Forces and potentials from energy bounds for ¹Σ⁺ and ³Σ⁺ in LiHe₃⁷⁺ (line with spacings R, 2R and R, R = 1 bohr)

Two electrons move in the continuum around fixed nuclei: He(1), Li, He(2) and He(3) lie on a line in that order, with spacings R, 2R and R, where R = 1. In atomic units Ĥ = h₁ + h₂ + 1/r₁₂, with h = −∇²/2 − 2/r_He(1) − 3/r_Li − 2/r_He(2) − 2/r_He(3). Energies omit the nuclear repulsion, 4/1 + 6/1 + 6/2 + 4/3 + 6/3 + 4/4 ≈ 17.333. The point group is C∞v, of whose rotations about the z axis only multiples of 45° are used to sort the states. In each of the sectors ¹Σ⁺ (totally symmetric) and ³Σ⁺, the levels are E₀ ≤ E₁ ≤ …, with each multiplet counted once. What does an enclosure of E₀ prove about the exact state?

Bounds are rounded outwards (lower ones and ρ down, upper ones up), and the factor 2λ + 2c − s is rounded up. Relative widths come from the printed numbers.

Certified lower bounds on the levels of h include −8.254 (1σ), −6.299 (2σ), −5.429 (3σ) and −4.612 (4σ). Their sums bound the levels of Ĥ, as the repulsion is positive. Bazley's projection, 1/r₁₂ ≥ (Q r₁₂ Q)⁻¹ with Q spanned by the pairs of 22 orbitals, restores part of it:

sector | some low configurations without repulsion | Bazley's E₀ ≥ | Bazley's E₁ ≥
¹Σ⁺ | (1σ)² −16.508, 1σ 2σ −14.553, 1σ 3σ −13.683 | −14.981 | −14.118
³Σ⁺ | 1σ 2σ −14.553, 1σ 3σ −13.683, 1σ 4σ −12.866 | −14.126 | −12.863

A normalized ψ of K correlated Gaussians has λ = ⟨Ĥ⟩ and r = (Ĥ − λ)ψ. Even with half its kinetic energy, h is certified to stay above −15.5. So with T the electrons' kinetic energy and any s > 0, Ĥ + c ≥ (T + s)/2 for c = 31 + s/2. Given ρ ≤ E₁ and μ ≥ ⟨r|(Ĥ + c)⁻¹|r⟩, the weighted Temple inequality bounds λ − E₀ by ε = μ(ρ + c)/(ρ − λ). Where Bazley's bound on E₀ is closer, ε is the distance to that. The part χ of ψ orthogonal to the exact state lies above ρ and has ⟨χ|Ĥ − E₀|χ⟩ ≤ ε, so ‖χ‖² ≤ b = ε/(ρ − λ) and ⟨χ|T|χ⟩ ≤ τ = 2ε + (2λ + 2c − s)b. By hydrogen's inequality ⟨χ|1/r|χ⟩ ≤ ‖χ‖‖∇χ‖, its 1/r₁₂ is at most √(bτ), and its Σ1/r over both electrons twice that. For an operator A ≥ 0, √⟨A⟩ obeys the triangle inequality, so the exact mean lies between the two values (√⟨ψ|A|ψ⟩ ± √⟨χ|A|χ⟩)², once the larger is divided by 1 − b. Each step is rounded outwards, with μ covering the rounding of λ, and each ± has one more unit in its last digit for the rounding of the root before it.

¹Σ⁺ has ρ = −14.118, s = 5 and c = 33.5. Some smaller bases give:

K | λ | μ | ε | b | τ | √(T in ψ) ± √τ | exact T
64 | −14.8104 | 0.000934 | 0.0262 | 0.0379 | 1.28 | 2.71 ± 1.15 | [2, 16]
128 | −14.81077 | 9.20×10⁻⁵ | 0.00258 | 0.00373 | 0.126 | 2.712 ± 0.356 | [5.5, 9.5]

At K = 256 (50 s), λ = −14.810804 and μ = 8.00×10⁻⁶. Rounding up, ε = 0.000224, b = 0.000224/0.692804 = 0.000324, τ = 2·0.000224 + 32.38·0.000324 = 0.0110 and √(bτ) = 0.00189.

A | mean in ψ | its root ± √(bound in χ) | exact mean | relative width
T | 7.3569 | 2.712 ± 0.106 | [6.7, 8.0] | 18%
1/r₁₂ | 1.52313 | 1.2342 ± 0.0436 | [1.41, 1.64] | 15%
Σ1/r_He(1) | 2.41076 | 1.5527 ± 0.0616 | [2.22, 2.61] | 16%
Σ1/r_Li | 5.20815 | 2.2821 ± 0.0616 | [4.93, 5.50] | 11%
Σ1/r_He(2) | 0.97098 | 0.9854 ± 0.0616 | [0.85, 1.10] | 26%
Σ1/r_He(3) | 0.65147 | 0.8071 ± 0.0616 | [0.55, 0.76] | 32%

³Σ⁺ has ρ = −12.863, s = 10 and c = 36. Some smaller bases give:

K | λ | μ | ε | b | τ | √(T in ψ) ± √τ | exact T
32 | −14.100 | 0.0109 | 0.026 | 0.0211 | 0.766 | 2.611 ± 0.877 | [3.0, 12.5]
64 | −14.1053 | 0.00156 | 0.0207 | 0.0167 | 0.606 | 2.612 ± 0.780 | [3.3, 11.8]
128 | −14.10593 | 0.000176 | 0.00328 | 0.00264 | 0.0958 | 2.612 ± 0.311 | [5.2, 8.6]

At K = 256 (34 s), λ = −14.105998 and μ = 1.77×10⁻⁵. Rounding up, ε = 0.000330, b = 0.000330/1.242998 = 0.000266, τ = 2·0.000330 + 33.79·0.000266 = 0.00965 and √(bτ) = 0.00161.

A | mean in ψ | its root ± √(bound in χ) | exact mean | relative width
T | 6.82039 | 2.6116 ± 0.0984 | [6.3, 7.4] | 16%
1/r₁₂ | 0.42193 | 0.6496 ± 0.0403 | [0.37, 0.48] | 26%
Σ1/r_He(1) | 1.48387 | 1.2181 ± 0.0569 | [1.34, 1.63] | 20%
Σ1/r_Li | 3.34091 | 1.8278 ± 0.0569 | [3.13, 3.56] | 13%
Σ1/r_He(2) | 2.37765 | 1.5420 ± 0.0569 | [2.20, 2.56] | 15%
Σ1/r_He(3) | 1.80127 | 1.3421 ± 0.0569 | [1.65, 1.96] | 17%

The total energy E is E₀ ∈ [λ − ε, λ] plus the centres' own [17.3333, 17.3334]. The virial theorem gives the force on a uniform stretch, −R dE/dR = E + ⟨T⟩:

state | E | E + ⟨T⟩ | dE/dR | the frame tends to
¹Σ⁺ | [2.5222, 2.5226] | [9.2222, 10.5226] | [−10.6, −9.2] | expand
³Σ⁺ | [3.2269, 3.2275] | [9.5269, 10.6275] | [−10.7, −9.5] | expand

The exact means are ordered (with overlapping ones in braces) as follows.
T: {³Σ⁺, ¹Σ⁺}
1/r₁₂: ³Σ⁺ < ¹Σ⁺
Σ1/r_He(1): ³Σ⁺ < ¹Σ⁺
Σ1/r_Li: ³Σ⁺ < ¹Σ⁺
Σ1/r_He(2): ¹Σ⁺ < ³Σ⁺
Σ1/r_He(3): ¹Σ⁺ < ³Σ⁺